Ground-state bootstrap of two coupled Kerr oscillators

Bosonic modes a and b have, with no cut-off on the number of quanta,
  H = a†²a² + b†²b² + 2b†b − 0.5(a†b + b†a).
Bound its lowest eigenvalue E₀ on both sides.

Bounds, including derived ones, are rounded outwards (lower ones down, upper ones up). Widths come from the printed numbers.

H conserves a†a + b†b. Means are taken in a ground state, averaged over all phase rotations that fix H and complex conjugation, so they are real. The equations of motion are
  [a, H] = 2a†a² − 0.5b
  [b, H] = 2b†b² − 0.5a + 2b
Stationarity, ⟨[O, H]⟩ = 0, gives
  O = a†b: −2⟨a†b†a²⟩ + 2⟨b†²ab⟩ − 0.5⟨a†a⟩ + 2⟨b†a⟩ + 0.5⟨b†b⟩ = 0
No operator lowers the ground energy, so ⟨O†[H, O]⟩ ≥ 0:
  O = a: −2⟨a†²a²⟩ + 0.5⟨b†a⟩ ≥ 0
  O = a†: 2⟨a†²a²⟩ + 4⟨a†a⟩ − 0.5⟨b†a⟩ ≥ 0
  O = b: −2⟨b†²b²⟩ + 0.5⟨b†a⟩ − 2⟨b†b⟩ ≥ 0
  O = b†: 2⟨b†²b²⟩ − 0.5⟨b†a⟩ + 6⟨b†b⟩ + 2 ≥ 0
  O = a†a: 0.5⟨b†a⟩ ≥ 0
  O = a†b: 2⟨a†²b†a²b⟩ − 2⟨a†b†²ab²⟩ + 0.5⟨a†b†a²⟩ + 2⟨a†b†ab⟩ − 0.5⟨b†²ab⟩ − 2⟨b†²b²⟩ + 0.5⟨b†a⟩ − 2⟨b†b⟩ ≥ 0

For a short certificate, H equals −0.12 + Σ v†Gv, where the positive pivots of G's Gaussian elimination show that it is a sum of squares:
  v = (b†b, b†a, a†a, 1), G = [0.4201, −0.1298, −0.130915, 0.13045; −0.1298, 0.04463, 0.0588, −0.0588; −0.130915, 0.0588, 0.1189, −0.118625; 0.13045, −0.0588, −0.118625, 0.12], pivots ≈ 0.42, 0.0045, 0.0037, 0.0015
    v†Gv = 0.1189a†²a² + 0.0588(a†²ab + a†b†a²) − 0.2172a†b†ab − 0.1298(a†b†b² + b†²ab) + 0.4201b†²b² − 0.07372a†a − 0.1886(a†b + b†a) + 0.681b†b + 0.12
  v = (b, a), G = [1.319, −0.3114; −0.3114, 0.07372], pivots ≈ 1.3, 2.0×10⁻⁴
    v†Gv = 0.07372a†a − 0.3114(a†b + b†a) + 1.319b†b
  v = (b², ab, a²), G = [0.5799, 0.1298, 0; 0.1298, 0.2172, −0.0588; 0, −0.0588, 0.8811], pivots ≈ 0.58, 0.19, 0.86
    v†Gv = 0.8811a†²a² − 0.0588(a†²ab + a†b†a²) + 0.2172a†b†ab + 0.1298(a†b†b² + b†²ab) + 0.5799b†²b²
So E₀ ≥ −0.12. The best sum of squares already meets the upper bound, to 10⁻⁷ of the scale below.

By themselves, squares O†O with O above degree 2 add nothing, since their leading terms can't cancel. They count in the rows that impose both ⟨O†O⟩ ≥ 0 and ⟨O†[H, O]⟩ ≥ 0. The table has the least and greatest ⟨H⟩ that the constraints allow, for all O up to a degree, from exactly checked semidefinite duals. The width between them is relative to 0.114, the best upper bound's gain over the best coherent state, whose energy is about −0.0039.

constraints | free moments | lower | upper | width | seconds
squares only | 9 | −0.118033989 | none | — | 0.03
both, degree 2 | 14 | −0.118033989 | −0.0019 | 1.0 | 0.07
both, degree 3 | 23 | −0.118033989 | −0.118033988 | 8.8×10⁻⁹ | 0.1

A trial state with 30 oscillator states a mode gives E₀ ≤ −0.118033988.

With ⟨H⟩ at most the trial state's energy, the constraints bound other means, beside uncertified values.

mean of | certified at degree 3 | an optimum with squares only
a†a | [0.94721, 0.94722] | 0.95
b†b | [0.05278, 0.05279] | 0.053
a†²a² | [−0.00001, 0.00001] | 0 within 10⁻⁴
a†b + b†a | [0.44721, 0.44722] | 0.45
a†b†ab | [−0.00001, 0.00001] | 0 within 10⁻⁴

The best coherent state, rounded to a = 0.2 and b = 0.1, gives E₀ ≤ 0.002. On the Fock states |0, 1⟩, |1, 0⟩,
  H = [2, −0.5; −0.5, 0],
and the vector (0.24, 1) gives E₀ ≤ −0.11800. The ratio ⟨a†²a²⟩/⟨a†a⟩² is in [0, 0.0001], so the number distribution is narrower than Poisson's. The covariance of a†a and b†b is negative, in [−0.05002, −0.04998].